Two-sided bounds on the ionization energies of methyl nitrite

Methyl nitrite, CH₃NO₂, has the SMILES CON=O, whose order numbers its heavy atoms. The conformer taken has these (x, y, z) in Å and their images under x → −x: C1 (0, 0, −0.85), O2 (0, −0.63, 0.44), N3 (0, 0.37, 1.45), O4 (0, −0.13, 2.52), H on C1 (0.90, 0.61, −0.99), H on C1 (0, −0.82, −1.57). Ĥ is the Coulomb Hamiltonian of 24 electrons (8 more are frozen) in 14 orbitals: 5a′² 6a′² 7a′² 8a′² 9a′² 10a′² 1a″² 2a″² 11a′² 12a′² 3a″² 13a′² of Hartree–Fock (RHF) in cc-pVDZ, and the lowest 2 of the 7 virtual combinations closest to the STO-3G space. Its rounded integrals define a finite-basis problem, not the continuum one. Energies are in eV, with totals counted from E(RHF) = −243.681 Eh. The Fock levels are 5a′ −43.29 (47% on O4), 6a′ −38.00 (59% on O2), 7a′ −27.00 (30% on C1), 8a′ −24.42, 9a′ −20.12 (38% on O4), 10a′ −19.54 (38% on O4), 1a″ −18.77 (33% on O2), 2a″ −16.45, 11a′ −16.16 (34% on C1), 12a′ −15.27 (32% on O2), 3a″ −12.87 (58% on O2), 13a′ −12.00 (42% on O4), 4a″ 4.20 (57% on N3) and 14a′ 10.97 (48% on N3). Percentages are uncertified weights of orbitals on atoms and, below, of vectors in excitations i → a of the RHF determinant (only the largest are listed).

ψ is the lowest of 1665 ¹A′ states (in Cs). Bound the vertical ionization energies I₁ ≤ I₂ ≤ …, counted within each symmetry, to ²A′ and ²A″ states of CH₃NO₂⁺ in the same orbitals, with trial spaces of up to n + 1 holes and n particles (1h, 2h1p, …) and sharp floors under higher levels. Bounds are rounded outwards. Widths are taken from the printed bounds; other table entries, intermediate steps and diagnostics use unrounded values.

As exceptions, the intervals for I + ε and comparisons between bounds come from the printed numbers. In the tables, the Ritz value θ₁ is an upper bound, and so is rounded up.

A converged Temple bound fixes ψ's energy at −2.4988. Counted from there, Ritz values θ_j are upper bounds on I_j. Let W be the Gram matrix of their residuals, with W₁₁ = σ₁². Let β_m be level m + 1, rounded down after an untimed diagonalization and proved by a Cholesky factorization, so that I_(m+1) ≥ β_m. If θ_m < β_m, the eigenvalues of the m×m matrix θ_j δ_jk − W_jk/√((β_m − θ_j)(β_m − θ_k)) are lower bounds on I₁ to I_m (Lehmann; Temple for m = 1).

²A′ has 9650 states, beginning with 85% 13a′ hole, 63% 12a′ hole, 65% 11a′ hole and 67% 3a″ 13a′ → 4a″, and β₁ = 13.69, β₂ = 15.13 and β₃ = 15.88. The bare 13a′ hole has θ = 12.003 + 2.499, and 39% of its variance is from 2h1p terms; its largest part is 6.0% 1a″ 2a″ 13a′ → 4a″². At 4h3p, θ₁ = 10.712, θ₂ = 13.727, W₁₁ = 1.858, W₂₂ = 2.432 and |W₁₂| = 0.09190. Temple gives I₁ ≥ 10.712 − 1.858/(13.69 − 10.712) ≈ 10.08. For m = 2 the diagonal is 10.712 − 1.858/4.418 = 10.29 and 13.727 − 2.432/1.403 = 11.99, and the coupling 0.09190/√(4.418×1.403) = 0.0369, so I₁ ≥ 10.29 and I₂ ≥ 11.99.
space | size | ms | θ₁ | σ₁ | I₁ ≥ (m = 1) | I₁ ≥ (m = 2) | I₁ ≥ (m = 3) | I₂ without β₁ | I₃ without β₂
1h | 9 | 230 | 14.51 | 11.4 | – | – | – | ≤ 17.78 | ≤ 18.67
2h1p | 153 | 250 | 12.60 | 8.69 | −56.20 | – | – | ≤ 15.86 | ≤ 17.59
3h2p | 1406 | 490 | 10.85 | 3.09 | 7.49 | 4.44 | −7.03 | [8.62, 13.90] | [9.00, 15.36]
4h3p | 5267 | 17000 | 10.72 | 1.36 | 10.08 | 10.29 | 10.34 | [11.99, 13.73] | [12.61, 15.19]
At 4h3p, m = 3 is 1.7 times as tight as Temple. At 3h2p, m = 3 is 5.3 times looser than Temple.

²A″ has 9460 states, beginning with 85% 3a″ hole, 81% 13a′² → 4a″, 66% 2a″ hole and 55% 1a″ hole, and β₁ = 14.32, β₂ = 15.53 and β₃ = 16.93. The bare 3a″ hole has θ = 12.873 + 2.499, and 32% of its variance is from 2h1p terms; its largest part is 6.4% 1a″ 2a″ 3a″ → 4a″². At 3h2p, Temple gives I₁ ≥ 11.834 − 3.188²/(14.32 − 11.834) ≈ 7.74.
space | size | ms | θ₁ | σ₁ | I₁ ≥ (m = 1) | I₁ ≥ (m = 2) | I₁ ≥ (m = 3) | I₃ without β₂
1h | 3 | 190 | 15.38 | 11.1 | – | – | – | ≤ 21.28
2h1p | 147 | 210 | 13.75 | 8.96 | −127 | – | – | ≤ 17.60
3h2p | 1402 | 510 | 11.84 | 3.19 | 7.74 | −30.86 | 0.76 | [9.84, 15.72]
4h3p | 5263 | 17000 | 11.70 | 1.53 | 10.79 | 11.08 | 11.23 | [14.02, 15.57]
At 4h3p, m = 3 is 1.9 times as tight as Temple. At 3h2p, m = 2 is 10 times looser than Temple.

The best bounds, including those from β, compare with Koopmans' theorem (ε is the Fock level, as rounded) as follows, for the distinct tabulated levels enclosed to within 2 eV:
state | largest part | I | width/I | Koopmans' −ε | I + ε
1 ²A′ | 85% 13a′ hole | [10.34, 10.72] | 3.6% | 12.00 | [−1.66, −1.28]
1 ²A″ | 85% 3a″ hole | [11.23, 11.70] | 4.1% | 12.87 | [−1.64, −1.17]
2 ²A′ | 63% 12a′ hole | [13.69, 13.73] | 0.29% | 15.27 | [−1.58, −1.54]
3 ²A′ | 65% 11a′ hole | [15.13, 15.19] | 0.40% | 16.16 | [−1.03, −0.97]
3 ²A″ | 66% 2a″ hole | [15.53, 15.57] | 0.26% | 16.45 | [−0.92, −0.88]